Lowest energy at 5/2 flux quanta per cell in a square lattice with plane group p4mm

A spinless charge in the infinite plane has H = (−i∇ − A)² + V, with

V = −0.2 C₁ − 0.1 C₂ + 0.1 C₃
C₁ = cos x + cos y
C₂ = cos 2x + cos 2y
C₃ = cos 2x cos 2y

Lengths are in units of a/2π and energies of (2πħ/a)²/2m, for a square of side a. Reciprocal vectors G = (h, j) have integer entries, and |G|² = h² + j². The field B = curl A is uniform, and B times the cell's area is 2π × 5/2. Bound the bottom E₀ of the spectrum.

Bounds are rounded outwards (lower ones down, upper ones up) unless marked ≈, and the factors exp(−X/2) and √(1 − exp(−X)) below are rounded up. Percentages come from the printed numbers.

The cell's area is 4π², so B ≈ 0.3978874, and without V the Landau levels are (2n + 1)B. Term by term V ≥ −(0.2×2 + 0.1×2 + 0.1×1) = −0.7, and subdividing the cell proves V ≥ v = −0.501. Hence E₀ ≥ B + v ≥ −0.104. By the diamagnetic inequality, E₀ is also at least its value with no field, which plane waves put above −0.045. To mix the two, let K = (−i∇ − A)² ≥ B and write H = 0.7K + (0.3K + V). The bracket is at least the bottom of −0.3∇² + V, which plane waves put above −0.143. So E₀ ≥ 0.7B − 0.143 ≥ 0.135, better than either.

Let P project on the lowest Landau level. It turns a wave exp(iG·r) into exp(−X/2) times a unitary, with X = |G|²/2B. These are the waves of V and V²:

wave | G² | sum of coefficients' sizes ≤ | X | exp(−X/2) ≤
C₁ | 1 | 2 | 1.257 | 0.534
C₂ | 4 | 2 | 5.0265 | 0.082
C₃ | 8 | 1 | 10.1 | 0.007
C₄ = cos x cos y | 2 | 1 | 2.513 | 0.285
C₅ = cos 2x cos y + cos x cos 2y | 5 | 2 | 6.28 | 0.044
C₆ = cos 3x + cos 3y | 9 | 2 | 11.3 | 0.004
C₇ = cos 3x cos 2y + cos 2x cos 3y | 13 | 2 | 16.3 | 0.001
C₈ = cos 4x + cos 4y | 16 | 2 | 20.1 | 0.001
C₉ = cos 4x cos 2y + cos 2x cos 4y | 20 | 2 | 25.1 | 0.001
C₁₀ = cos 4x cos 4y | 32 | 1 | 40.2 | 0.001

So ‖PVP‖ ≤ 0.4×0.534 + 0.2×0.082 + 0.1×0.007 = 0.2307. Each wave leaks out of the level with amplitude √(1 − exp(−X)), so the squared coupling to higher levels is at most (0.4×0.846 + 0.2×0.997 + 0.1×1)² ≤ 0.407. It's also at most ‖PV²P‖, and
V² = 0.0525 + 0.02 C₁ + 0.01 C₂ + 0.02 C₃ + 0.08 C₄ + 0.02 C₅ + 0.02 C₆ − 0.02 C₇ + 0.0075 C₈ − 0.01 C₉ + 0.0025 C₁₀
makes that at most 0.0525 + 0.04×0.534 + 0.02×0.082 + 0.02×0.007 + 0.08×0.285 + 0.04×0.044 + 0.04×0.004 + 0.04×0.001 + 0.015×0.001 + 0.02×0.001 + 0.0025×0.001 ≤ 0.101. The two blocks of H are at least B − 0.2307 ≥ 0.1671 and 3B + v ≥ 0.6926. The 2×2 matrix with that diagonal and squared coupling 0.101 gives E₀ ≥ 0.017, which is no improvement. From above, the level's Gaussian state damps each wave by exp(−X). Centred at (0, 0)π, where C₁ ≈ 2.00, C₂ ≈ 2.00 and C₃ ≈ 1.00, it gives E₀ ≤ 0.283.

The unitaries for (1, 0) and (0, 1) commute up to exp(±2πi × 2/5), so they reduce to 5×5 clock and shift matrices, times phases exp(iθ₁) and exp(iθ₂). Now let P keep N levels. At each θ, Ritz's method gives an upper bound. Any E < (2N + 1)B + v is a lower one if no eigenvalue falls below it on subtracting [PV²P − (PVP)²]/[(2N + 1)B + v − E] (Schur). The best state's energy is stationary in θ, so a grid of half-spacing δ misses it by at most ½Σ|V(G)|(|h| + |j|)²δ² ≈ 1.40δ², an allowance that the lower bounds include.

N | (2N + 1)B + v | E₀ ≥ | E₀ ≤ | width/(B − E₀) | allowance for θ | time
1 | 0.69 | 0.158 | 0.248 | 51% | 0.0017 | 0.1 s
2 | 1.49 | 0.206 | 0.241 | 20% | 0.00019 | 0.3 s
4 | 3.08 | 0.2195 | 0.2254 | 3.3% | 2.1×10⁻⁵ | 0.7 s
8 | 6.26 | 0.22123 | 0.22200 | 0.44% | 2.1×10⁻⁵ | 1.1 s
20 | 15.81 | 0.221409 | 0.221431 | 0.012% | 2.1×10⁻⁵ | 5.4 s

So 0.221409 ≤ E₀ ≤ 0.221431, and the lattice lowers the energy by between 0.176456 and 0.176479. The lowest level's upper bound alone finds 85% of the proved 0.176456. At other fields:

flux quanta | B | E₀ | B − E₀
0 | 0 | [−0.045, −0.044] | [0.044, 0.045]
2 | 0.3183 | [0.155, 0.156] | [0.162, 0.164]
5/2 | 0.3978874 | [0.221409, 0.221431] | [0.176456, 0.176479]
6 | 0.9549 | [0.671, 0.673] | [0.281, 0.284]